Where are the electrons of Md¹⁵⁺?

The mendelevium ion Md¹⁵⁺ has 86 electrons and a fixed nucleus, with H = Σᵢ(−½∇ᵢ² − 101/rᵢ) + W (continuum, nonrelativistic, atomic units), where W sums 1/rᵢⱼ over 3655 pairs. Let n count the electrons within R of the nucleus. Bound ⟨n⟩ in an exact ground state, of energy E, for R = 0.02, 0.067, 0.17, 0.46 and 1.2 bohr.

Bounds are rounded outwards (lower ones down, upper ones up). The gap and percentages come from the printed numbers.

The Hartree–Fock determinant [Xe] 4f¹⁴ 5d¹⁰ 5f⁸ ⁷F gives E ≤ −31964. So for any number t, a lower bound L on H + tn gives, in the ground state, t⟨n⟩ ≥ L − E ≥ L + 31964. Smearing the 86 electrons to Gaussians of width s lowers their repulsion, and their difference from a screening charge (charges q shaped like exp(−r²/a²)) has a positive Coulomb energy. Dropping that square gives Onsager's inequality W ≥ Σᵢu(rᵢ) − D, with u(r) = maxₛ[Σq erf(r/√(a² + s²))/r − 1/(√(2π)s)] and D = ΣΣqq′/√(π(a² + a′²)). That leaves independent electrons, whose lowest levels we add up. At t = 0, (q, a) = (3.2, 0.019), (13.1, 0.069), (33.4, 0.2), (36, 0.56) gives D ≤ 11407.29 (the unrounded sum of self-energies near 215, 992, 2225, 923 and cross terms near 661, 600, 232, 2334, 943, 2282). At a few radii, with one term for each Gaussian and the smeared electron's self-energy last, adding the terms as rounded:

r | best s | u(r) | screened charge 101 − ru
0.01 | 0.011 | 154 + 210 + 188 + 73 − 36 = 589 | 95.1
0.03 | 0.016 | 97 + 197 + 186 + 72 − 25 = 527 | 85.2
0.1 | 0.034 | 32.0 + 122.4 + 171.8 + 71.6 − 11.7 = 386.1 | 62.4
0.3 | 0.082 | 10.7 + 43.7 + 105.8 + 65.6 − 4.9 = 220.9 | 34.7
1 | 0.31 | 3.20 + 13.10 + 33.40 + 35.02 − 1.29 = 83.43 | 17.6

Lower bounds on the filled levels of −½∇² − 101/r + u are 1s² −4527.58, 2s² −815.66, 2p⁶ −794.35, 3s² −222.11, 3p⁶ −210.91, 3d¹⁰ −189.38, 4s² −67.73, 4p⁶ −62.26, 4d¹⁰ −51.84, 4f¹⁴ −37.19, 5s² −23.36, 5p⁶ −21.03, 5d¹⁰ −16.78, 5f⁸ −11.42, so E ≥ −21036.20 − 11407.29 ≥ −32444. That gap, 480 or 1.5% of the upper bound's size, gets divided by t, so t can't be small, while a large t distorts the atom.

The term tn is a barrier of radius R for t > 0, which bounds the count from below, and a well for t < 0, which bounds it from above. The screening is refitted each time. The table has the best t tried from a round series, and, if that gives information, a smaller and a larger one.

R | t | L | count
0.02 | 1000 | −30500 | ≥ 1.4
0.02 | 2000 | −28748 | ≥ 1.6
0.02 | 5000 | −24904 | ≥ 1.4
0.02 | −1000 | −34598 | ≤ 2.7
0.02 | −2000 | −37002 | ≤ 2.6
0.02 | −5000 | −46511 | ≤ 3.0
0.067 | 200 | −30507 | ≥ 7.2
0.067 | 500 | −27950 | ≥ 8.0
0.067 | 1000 | −24860 | ≥ 7.1
0.067 | −200 | −34581 | ≤ 13.1
0.067 | −500 | −38238 | ≤ 12.6
0.067 | −1000 | −45676 | ≤ 13.8
0.17 | 70 | −30556 | ≥ 20.1
0.17 | 150 | −28601 | ≥ 22.4
0.17 | 300 | −25772 | ≥ 20.6
0.17 | −70 | −34512 | ≤ 36.4
0.17 | −150 | −37159 | ≤ 34.7
0.17 | −300 | −42939 | ≤ 36.6
0.46 | 30 | −30689 | ≥ 42.5
0.46 | 70 | −28690 | ≥ 46.7
0.46 | 150 | −25974 | ≥ 39.9
0.46 | −20 | −33678 | ≤ 85.7
0.46 | −50 | −35674 | ≤ 74.2
0.46 | −100 | −39557 | ≤ 76.0
1.2 | 20 | −30884 | ≥ 54.0
1.2 | 50 | −28994 | ≥ 59.4
1.2 | 100 | −26382 | ≥ 55.8
1.2 | −700 | −92627 | ≤ 86.7 (no information)

For the barrier of height 70 and radius 0.46, (q, a) = (2.8, 0.018), (10.8, 0.061), (19.2, 0.15), (51.8, 0.63) gives D ≤ 8989.08 and, per electron, the lower bounds 1s² −4511.07, 2s² −797.92, 2p⁶ −776.86, 3s² −198.57, 3p⁶ −188.08, 3d¹⁰ −168.24, 4s² −39.94, 4p⁶ −35.65, 4d¹⁰ −27.86, 5s² −22.13, 5p⁶ −19.33, 4f¹⁴ −18.18, 5d¹⁰ −14.12, 6s² −11.44, 6p⁶ −10.42, so H + tn ≥ −19700.90 − 8989.08 ≥ −28690. Hence ⟨n⟩ ≥ (−28690 + 31964)/70 ≥ 46.7. Keeping the screening of t = 0 would give only 39.1.

For the well of depth 50 and radius 0.46, (q, a) = (3.2, 0.019), (13.7, 0.069), (33.5, 0.21), (35.4, 0.4) gives D ≤ 12919.07 and, per electron, the lower bounds 1s² −4549.17, 2s² −839.02, 2p⁶ −817.29, 3s² −248.57, 3p⁶ −237.11, 3d¹⁰ −214.96, 4s² −97.05, 4p⁶ −91.44, 4d¹⁰ −80.77, 4f¹⁴ −65.86, 5s² −26.50, 5p⁶ −24.07, 5d¹⁰ −19.87, 5g⁸ −16.99, so H + tn ≥ −22754.04 − 12919.07 ≥ −35674. Hence ⟨n⟩ ≤ (−35674 + 31964)/(−50) ≤ 74.2. Keeping the screening of t = 0 would give only 76.7.

Taking the best rows, and that the count lies between 0 and 86:

R | subshells with ⟨r⟩ < R | determinant's count | certified count | enclosed charge 101 − ⟨n⟩
0.02 | 1s | 2.0 | 1.6 to 2.6 | 98.4 to 99.4
0.067 | 1s 2s 2p | 10.1 | 8.0 to 12.6 | 88.4 to 93.0
0.17 | 1s 2s 2p 3s 3p 3d | 27.8 | 22.4 to 34.7 | 66.3 to 78.6
0.46 | 1s 2s 2p 3s 3p 3d 4s 4p 4d 4f | 59.8 | 46.7 to 74.2 | 26.8 to 54.3
1.2 | 1s 2s 2p 3s 3p 3d 4s 4p 4d 4f 5s 5p 5d 5f | 84.8 | 59.4 to 86.0 | 15.0 to 41.6

The intervals span 50%, 46%, 44%, 46% and 31% of the determinant's counts. On average at most 26.6 electrons lie beyond 1.2 bohr.